Barta's bound for the XXZ model on a 12-site fragment of the triangular lattice

For 12 spins 1/2, H = Σ (−SᵢˣSⱼˣ − SᵢʸSⱼʸ + 0.5 SᵢᶻSⱼᶻ) over 19 bonds: the path 3–4–…–7, 1–3, 1–4, 2–6, 2–7, 4–8, 5–8, 5–9, 6–9, 8–9, 8–10, 8–11, 9–11, 9–12, 10–11, 11–12. Bound the lowest energy E with total Sᶻ = 0, and the step from E to the lowest energy with Sᶻ = 1.

Bounds are rounded outwards (lower ones down, upper ones up) unless marked “about”, and the stars' minima are rounded down. Errors and the step's range come from the printed bounds.

Every exchange element is −1/2, though the graph has odd loops, so E ≥ min Hψ/ψ for any ψ > 0 on the 924 configurations with 6 spins down. If a counts antiparallel bonds, ψ = 1 has Hψ/ψ = 2.375 − 0.75a. As a is at most 13 and averages 19×2×6×6/(12×11) = 114/11, −7.375 ≤ E ≤ −5.397.

Take ψ = tᵃ with t = 1.16. Exchanging an antiparallel bond's spins adds −½t^(the change in a) to the diagonal energy. The worst configuration at each a:
a | configurations | down spins of the worst | Hψ/ψ
13 | 120 | {1,2,4,6,8,11} | −0.875 − ½(6 + 4t⁻¹ + 3t⁻²) ≥ −6.714
12 | 176 | {1,2,4,8,9,11} | −0.625 − ½(3t + 7 + 2t⁻¹) ≥ −6.728
11 | 200 | {1,2,4,7,8,11} | −0.375 − ½(4t² + 2t + 3 + t⁻¹ + t⁻²) ≥ −6.529
10 | 124 | {1,5,6,8,9,10} | −0.125 − ½(t³ + 3t² + 3t + 2 + t⁻²) ≥ −6.036
9 | 140 | {1,2,4,5,8,10} | 0.125 − ½(t⁴ + 2t³ + 3t² + 3) ≥ −5.860
8 | 94 | {1,4,5,6,8,9} | 0.375 − ½(4t³ + 3t² + 1) ≥ −5.266
7 | 40 | {1,2,3,4,8,10} | 0.625 − ½(2t⁴ + 2t² + 2t + 1) ≥ −4.192
6 | 24 | {1,2,3,6,7,10} | 0.875 − ½(t⁵ + t⁴ + t³ + 3t²) ≥ −3.880
5 | 4 | {1,3,4,5,8,10} | 1.125 − ½(2t⁴ + 2t³ + t²) ≥ −2.920
4 | 2 | {1,2,3,4,6,7} | 1.375 − ½(2t⁵ + 2t²) ≥ −2.071
So E ≥ −6.728. Raising t worsens the row a = 12, and lowering it a = 13. Numerically, those values of a hold 35% and 34% of the true state's weight.

For comparison, a star of d bonds with Sᶻ = m has its lowest level at −Δ/4 − ½√((d+1)²/4 + (Δ² − 1)m²) if |m| ≤ (d − 1)/2, where Δ = 0.5 is the zz coupling. Its polarized states, at Δd/4, lie higher. H is half the sum of the stars of 2, 4 and 5 bonds around every site, with the minima −0.125 − ½√(1.5² − 0.75×0.5²), −0.125 − ½√(2.5² − 0.75×0.5²) and −0.125 − 6/4, so E ≥ ½(−6×0.844 − 4×1.357 − 2×1.625) = −6.871.

The eigenvector certifies −6.17486 ≤ E ≤ −6.17485. Barta's and Rayleigh's bounds, each optimized, with parameters counted after symmetry and errors relative to that upper end:
  tᵃ (1 parameter): −6.725 (8.9%) and −6.031 (2.3%)
  a factor per bond (9 parameters): −6.408 (3.8%) and −6.160 (0.24%)
  + pairs at distance 2 (18 parameters): −6.246 (1.2%) and −6.1733 (0.025%)
  + all pairs (20 parameters): −6.236 (0.99%) and −6.1737 (0.019%)
Rayleigh's best t is about 1.307, and at its unrounded value Barta's bound is about −7.6.

With 5 spins down, such functions give [−6.116, −6.0053]. So by them alone the step lies between −6.116 + 6.1737 = 0.0577 and −6.0053 + 6.236 = 0.2307. That sector's eigenvector certifies [−6.00709, −6.00708], and the two eigenvectors narrow the difference to [0.16776, 0.16778].